Is there a complete gap above band 1 of a tetragonal lattice with space group P4̄2m?

An atom in the infinite continuum has H = −∇² + V with

V = −0.8 cos z + 0.5 (cos x + cos y) + 1.5 sin x sin y sin z.

The coordinates are the phases bᵢ·r of the cell's reciprocal basis, so ∇² = ∂x² + ∂y² + 0.75∂z², with energies in units of ħ²b₁²/2m. Reciprocal vectors G = (h, j, l) have integer entries, and |G|² = h² + j² + 0.75l². Bound Δ = min E₂(k) − max E₁(k), over the whole Brillouin zone of the primitive cell.

Bounds are rounded outwards (lower ones down, upper ones up), and squared distances are rounded up. Percentages and bounds on Δ come from the printed numbers, unless marked “before rounding” or “by slope”.

Term by term V ≥ −(0.8×1 + 0.5×2 + 1.5×1) = −3.3, and subdividing the cell proves V ≥ v = −1.9. Treated as separate oscillators (uncertified), the wells give Δ ≈ 0.68.

well at (in units of π) | per primitive cell | V | curvatures κ | quanta √(2κ) | lowest level
(0.63, 1.37, 0.32) | 4 | −1.89 | 0.741, 1.45, 1.47 | 1.22, 1.70, 1.71 | 0.43
(1, 1, 0) | 1 | −1.80 | 0.500, 0.500, 0.600 | 1.00, 1.00, 1.10 | −0.25

Symmetry and time reversal leave 1/16 of the zone, a polyhedron with corners Γ = (0, 0, 0), Z = (0, 0, 1/2), X = (1/2, 0, 0), R = (1/2, 0, 1/2), M = (1/2, 1/2, 0) and A = (1/2, 1/2, 1/2), where |k|² ≤ 11/16. Plane waves up to a cutoff give upper bounds. On the rest H(k) ≥ d(G) = (|G| − |k|max)² − 1.9. If every d exceeds 0.4, subtracting Σ V|G⟩⟨G|V/(d − 0.4) over them (Schur) gives a lower matrix, whose levels below 0.4 are lower bounds at every k. Where a coarse search puts the edges, the two matrices give:

G² up to | waves | least d | E₁ at A | E₂ at X
3 | 29 | (√4 − 0.829)² − 1.9 ≈ −0.5 | ≤ −0.329, no lower bound | ≤ −0.008, no lower bound
5.75 | 81 | (√6.75 − 0.829)² − 1.9 ≈ 1.2 | [−0.442, −0.397] | [−0.077, −0.061]
9.75 | 147 | (√10 − 0.829)² − 1.9 ≈ 3.5 | [−0.4107, −0.4078] | [−0.0663, −0.0647]
14.75 | 277 | (√15.75 − 0.829)² − 1.9 ≈ 8.0 | [−0.409395, −0.409326] | [−0.065459, −0.065437]

With 277 waves, the symmetry points and corners show that Δ ≤ −0.065 + 0.41 = 0.345:

k | levels for V = 0 | E₁ | E₂
Γ | 0, 3/4 (×2) | [−0.604, −0.603] | [0.262, 0.263]
Z | 3/16 (×2) | [−0.583, −0.581] | [0.085, 0.086]
X | 1/4 (×2) | [−0.517, −0.516] | [−0.066, −0.065]
R | 7/16 (×4) | [−0.496, −0.495] | [−0.046, −0.045]
M | 1/2 (×4) | [−0.431, −0.430] | [0.012, 0.013]
A | 11/16 (×8) | [−0.410, −0.409] | [0.028, 0.029]

In between, use that H(k) − |k|² is affine in k. Cut the domain into eight cells and freeze the lowest state of each centre. Its energy is at least E₁ and convex in k, so the corners prove E₁ ≤ −0.270:

corners (worst 6 cells) | top Ritz value there
(1/4, 1/4, 1/4), X, M, A | −0.458, −0.420, −0.347, −0.270
Γ, X, M, (1/4, 1/4, 1/4) | −0.519, −0.445, −0.273, −0.492
(1/4, 1/4, 1/4), (1/4, 1/4, 1/2), R, A | −0.468, −0.485, −0.429, −0.298
(1/4, 1/4, 1/4), (1/2, 1/4, 1/4), R, A | −0.452, −0.448, −0.438, −0.308
Γ, Z, R, (1/4, 1/4, 1/4) | −0.518, −0.533, −0.361, −0.498
Γ, X, R, (1/4, 1/4, 1/4) | −0.514, −0.440, −0.363, −0.497

For E₂, cut the domain afresh, and in each cell add to the lower matrix a large multiple of the projector on the centre's lowest state. That has rank one, so the least eigenvalue μ is still at most E₂. For any point c, μ − |k − c|² is concave in k, so its least value at the corners bounds the whole cell. With rounded entries this gives E₂ ≥ −0.168:

corners (worst 6 cells) | μ there | c | squared distance to c | least difference
(1/4, 1/4, 1/4), X, M, A | 0.076, −0.075, −0.045, −0.037 | (0.5, 0.23, 0.23) | 0.064, 0.093, 0.113, 0.128 | −0.168
(1/4, 1/4, 1/4), Z, R, A | 0.123, 0.081, −0.098, −0.095 | (0.43, 0.25, 0.5) | 0.080, 0.248, 0.068, 0.068 | −0.167
Γ, X, R, (1/4, 1/4, 1/4) | 0.232, −0.118, −0.106, 0.115 | (0.5, 0, 0.23) | 0.290, 0.040, 0.055, 0.126 | −0.161
Γ, Z, R, (1/4, 1/4, 1/4) | 0.202, 0.055, −0.143, 0.115 | (0.45, 0, 0.45) | 0.355, 0.205, 0.005, 0.133 | −0.153
(1/4, 1/4, 0), X, M, (1/4, 1/4, 1/4) | 0.104, −0.094, −0.080, 0.109 | (0.5, 0.24, 0) | 0.063, 0.058, 0.068, 0.110 | −0.152
Γ, X, (1/4, 1/4, 0), (1/4, 1/4, 1/4) | 0.259, −0.140, 0.116, 0.122 | X | 0.250, 0, 0.125, 0.172 | −0.140

Conversely, E₁ ≥ −0.409395 at A and E₂ ≤ −0.065437 at X, so Δ ≤ 0.343958. The slack is the distance to that, as a share of its size. Now bisect the worst cell repeatedly, each half keeping its parent's bound if that is better. Here the corner values and distances aren't rounded. For comparison, the last column uses only that √(E + 1.9) has slope at most 1 in k, with at least as many cells.

cells | max E₁ ≤ | min E₂ ≥ | Δ ≥ | slack | time | Δ ≥, by slope
3 + 3 | −0.193 | −0.208 | −0.015 | 104% | 0.5 s | −1.875
8 + 8 | −0.270 | −0.166 | 0.104 | 70% | 2.0 s | −1.339
40 + 40 | −0.393 | −0.084 | 0.309 | 10% | 11 s | −0.581
200 + 200 | −0.40932 | −0.06553 | 0.34379 | 0.049% | 50 s | −0.118

So 0.34379 ≤ Δ ≤ 0.343958, and the gap is complete. Before rounding, the cutoff's uncertainty in the two levels behind the upper bound makes up 54% of this interval. Discarding the cells whose bounds rule them out puts the maximum within 0.044 of A and the minimum within 0.19 of X, up to symmetry, so the gap is indirect. The oscillator estimate is about 2.0 times the gap.

The same proof at other depths gives:

V scaled by | max E₁ | min E₂ | Δ
0.25 | [0.443, 0.444] | [0.256, 0.258] | [−0.188, −0.185]
0.5 | [0.175, 0.176] | [0.211, 0.212] | [0.035, 0.037]
0.75 | [−0.111, −0.110] | [0.094, 0.095] | [0.204, 0.206]
1 | [−0.409395, −0.40932] | [−0.06553, −0.065437] | [0.34379, 0.343958]

The gap opens between 0.25 and 0.5 times this depth.